Diffusion coefficient of a generalized exclusion process with up to 2 particles a site

Each site of an infinite chain holds 0 to 2 particles. Strings of adjacent sites change at these rates:
10 ⇌ 01: 1 both ways
11 ⇌ 02: 3 both ways
20 ⇌ 11: 3 both ways
21 ⇌ 12: 3 both ways
In equilibrium the sites are independent, and 0, 1, 2 have probabilities 1/3, 1/3, 1/3. Particles are conserved, so there is no gap: if nothing else is conserved, hydrodynamics predicts that a wave of small wave number k relaxes at the rate Dk². Bound the Green–Kubo coefficient D.

Bounds are rounded outwards (lower ones down, upper ones up). Percentages come from the printed bounds, and the one after “at least” is rounded down.

The density is 1, and the particle number's variance per site is χ = 2/3. By the Varadhan–Spohn formula, Dχ is the infimum of ΣPc(d + δG)². The sum is over the forward moves, of probability P, rate c and particle displacement d, and δG is the change in any weighted count G of local patterns. G = 0 gives Dχ ≤ (1/9) + (1/9)(3) + (1/9)(3) + (1/9)(3) = 10/9, so D ≤ 5/3.

Upper bounds. Let N count a pattern, with * for any site. Scaling one count optimally removes b²/A, where b = ΣPc·d·δG and A = ΣPc·δG². For G = N(12) − N(21), the flux Pc splits by (d, δG) as (1, −1): 8/27, (1, 0): 40/81, (1, 1): 22/81, (1, 2): 4/81. The distinct gains from a pattern of up to 3 sites that contains no 0, alone or less its mirror image:
G | b | A | D ≤
N(12) | 1/27 | 13/27 | 1.663
N(112) | 1/81 | 11/27 | 1.667
N(122) | 1/81 | 17/81 | 1.666
N(12) − N(21) | 2/27 | 62/81 | 1.656
N(112) − N(211) | 2/81 | 326/729 | 1.665
N(122) − N(221) | 2/81 | 218/729 | 1.664
Together, N(12) − N(21) and N(122) − N(221) have A = [[558,132], [132,218]]/729 and b = (2/27, 2/81). The weights −A⁻¹b = (−87/965, −27/965) remove b·A⁻¹b, and give D ≤ 1.656.

Lower bounds. Take other reversible rates a, of either sign, on the same moves, such that forward minus backward rates in a window equal h(window less its last site) − h(window less its first). Then ΣPa·δG = 0 for every G, and Cauchy–Schwarz gives Dχ ≥ (ΣPad)²/Σ(Pa²/c).
With each rule padded to 2 sites, take a = 1 for 10→01, 4 for 11→02, 4 for 20→11, 3 for 21→12. Then h = [1] + 4[2], where brackets test a pattern. So Dχ ≥ (4/3)²/(44/27), and D ≥ 18/11.
With each rule padded to 4 sites, take a = 4 for 0100→0010, 5 for 0101→0011, 4 for 0102→0012, 5 for 1100→1010, 6 for 1101→1011, 5 for 1102→1012, 4 for 2100→2010, 5 for 2101→2011, 4 for 2102→2012, 15 for 0110→0020, 16 for 0111→0021, 17 for 0112→0022, 15 for 1110→1020, 16 for 1111→1021, 17 for 1112→1022, 14 for 2110→2020, 15 for 2111→2021, 16 for 2112→2022, 15 for 0200→0110, 15 for 0201→0111, 14 for 0202→0112, 16 for 1200→1110, 16 for 1201→1111, 15 for 1202→1112, 17 for 2200→2110, 17 for 2201→2111, 16 for 2202→2112, 12 for 0210→0120, 14 for 0211→0121, 13 for 0212→0122, 14 for 1210→1120, 16 for 1211→1121, 15 for 1212→1122, 13 for 2210→2120, 15 for 2211→2121, 14 for 2212→2122. Then h = 4[*1*] + [*11] + 15[*2*] + [*21] + 2[*22] − [1*1] + [11*] − [111] − 3[112] + [12*] + 2[121] − [122] + [2*2] − 3[211] − 2[212] + 2[22*] − [221] − 3[222]. So Dχ ≥ (50/9)²/(2270/81), and D ≥ 375/227.

Optimizing over all patterns, or all such rates, within a window:
sites | independent choices of a | D ≥ | D ≤ | seconds
2 | 2 | 1.636 | 1.65592 | <0.01
3 | 2 | 1.636 | 1.65536 | 0.01
4 | 8 | 1.6534 | 1.65527 | 0.08
5 | 16 | 1.6537 | 1.65525 | 0.9
6 | 54 | 1.65501 | – | 0.5

So 1.65501 ≤ D ≤ 1.65525, a width of 0.014% of the upper bound. The uncorrelated estimate G = 0 is too high by at least 0.68%. With the same rates at other densities (a on 5 sites, G on 4):
density | bound from G = 0 | D ≥ | D ≤
11/91 | 1.170 | 1.167 | 1.168
5/13 | 1.364 | 1.357 | 1.358
21/13 | 2.091 | 2.082 | 2.084
171/91 | 2.526 | 2.523 | 2.524